Slowest relaxation of a stirred mixture of 3 species

N particles react by
2A ⇌ A + B, k = 3 forward, 1 back
2A ⇌ A + C, k = 1 forward, 1 back
A + C ⇌ 2B, k = 9 forward, 1 back
A + C ⇌ 2C, k = 1 forward, 1 back
2B ⇌ B + C, k = 1 forward, 3 back
at rates k·nn′/N, or k·n(n − 1)/N for like reactants. Bound the master equation's least nonzero decay rate Δ, over all compositions, as N → ∞.

All bounds are rounded outwards (lower ones down, upper ones up). The percentage width comes from the printed bounds.

Write dp/dt = −Hp/N. Detailed balance holds at A:B:C = 1:3:1, so H is similar to a sum of positive terms hᵢⱼ, one for each pair of particles. Two particles: H = [[8,−1,−1,0,0,0], [−6,1,0,0,0,0], [−2,0,11,−2,0,−2], [0,0,−9,4,−3,0], [0,0,0,−2,3,0], [0,0,−1,0,0,2]] on AA,AB,AC,BB,BC,CC. So a pair term has norm at most 13.567.

Upper bounds. The fractions obey a′ = −4a² + ab − 9ac + b² + c², b′ = 3a² − ab + 18ac − 3b² + 3bc, c′ = a² − 9ac + 2b² − 3bc − c². Near an equilibrium, linear observables are eigenfunctions up to an error of order 1/√N, so each nonzero eigenvalue x of the linearized dynamics is at least Δ. Its matrix is minus the Jacobian. For example, by composition A:B:C,
1:3:1 has [[14,−7,7], [−21,16,−27], [7,−9,20]]/5, x(5x² − 50x + 77) = 0, so Δ ≤ (25 − 4√15)/5 ≤ 1.9017.

Lower bounds. H² sums products of pair terms that coincide (≥ 0), share one particle (T) or are disjoint (R ≥ 0). If T + tR ≥ κH for n particles and some fixed t, averaging over the n-subsets of N particles gives T + tR(n − 3)/(N − 3) ≥ κH(N − 2)/(n − 2). For large N the left side is at most H², so Δ ≥ κ/(n − 2). For n = 3, κ is the least generalized eigenvalue away from the zero mode. On the class of connected states on which H acts:
AAA,AAB,AAC,ABB,ABC,ACC,BBB,BBC,BCC,CCC: H = [[24,−2,−2,0,0,0,0,0,0,0], [−18,10,0,−2,−1,0,0,0,0,0], [−6,0,30,−2,−1,−4,0,0,0,0], [0,−6,−18,6,−3,0,0,0,0,0], [0,−2,−6,−2,15,0,−6,0,−2,0], [0,0,−4,0,0,24,0,−2,0,−6], [0,0,0,0,−9,0,12,−6,0,0], [0,0,0,0,0,−18,−6,10,−6,0], [0,0,0,0,−1,0,0,−2,8,0], [0,0,0,0,0,−2,0,0,0,6]], T = [[408,−50,−70,6,4,6,0,0,0,0], [−450,64,66,−12,0,0,0,0,0,0], [−210,22,612,−40,−36,−152,6,6,2,18], [162,−36,−360,36,−24,54,18,0,6,0], [72,0,−216,−16,130,12,−72,28,−20,0], [18,0,−152,6,2,348,12,−38,0,−102], [0,0,54,18,−108,108,114,−90,36,0], [0,0,54,0,42,−342,−90,114,−66,54], [0,0,6,2,−10,0,12,−22,42,0], [0,0,6,0,0,−34,0,2,0,30]], κ = −3.439
That proves nothing.

Lower bounds on Δ as n grows. Knabe's version uses only the n-particle gap ε and the pair term's norm, and the other columns are κ/(n − 2):
n | largest matrix | gap ε of H ≥ | Knabe (ε − 13.567)/(n − 2) | t = 0 | t = 1 | t = 100 | seconds
3 | 10 | 2.492 | none | fails (≈ −3.4) | fails (≈ −3.4) | fails (≈ −3.4) | 0.01
4 | 15 | 4.637 | none | fails (≈ −1.2) | fails (≈ −0.62) | 1.62 | 0.02
5 | 21 | 6.651 | none | fails (≈ −0.33) | 0.309 | 1.839 | 0.02
7 | 36 | 10.54 | none | 0.458 | 0.994 | 1.876 | 0.03
10 | 66 | 16.3 | 0.341 | 0.940 | 1.35 | 1.887 | 0.04
15 | 136 | 25.84 | 0.944 | 1.27 | 1.56 | 1.8938 | 0.09
25 | 351 | 44.88 | 1.36 | 1.52 | 1.71 | 1.8974 | 0.6

So 1.8974 ≤ Δ ≤ 1.9017, a width of 0.23% of the upper bound. A worst state (uncertified) at n = 25, t = 100 has mean composition 21:58:21%, against 20:60:20% for the best equilibrium above.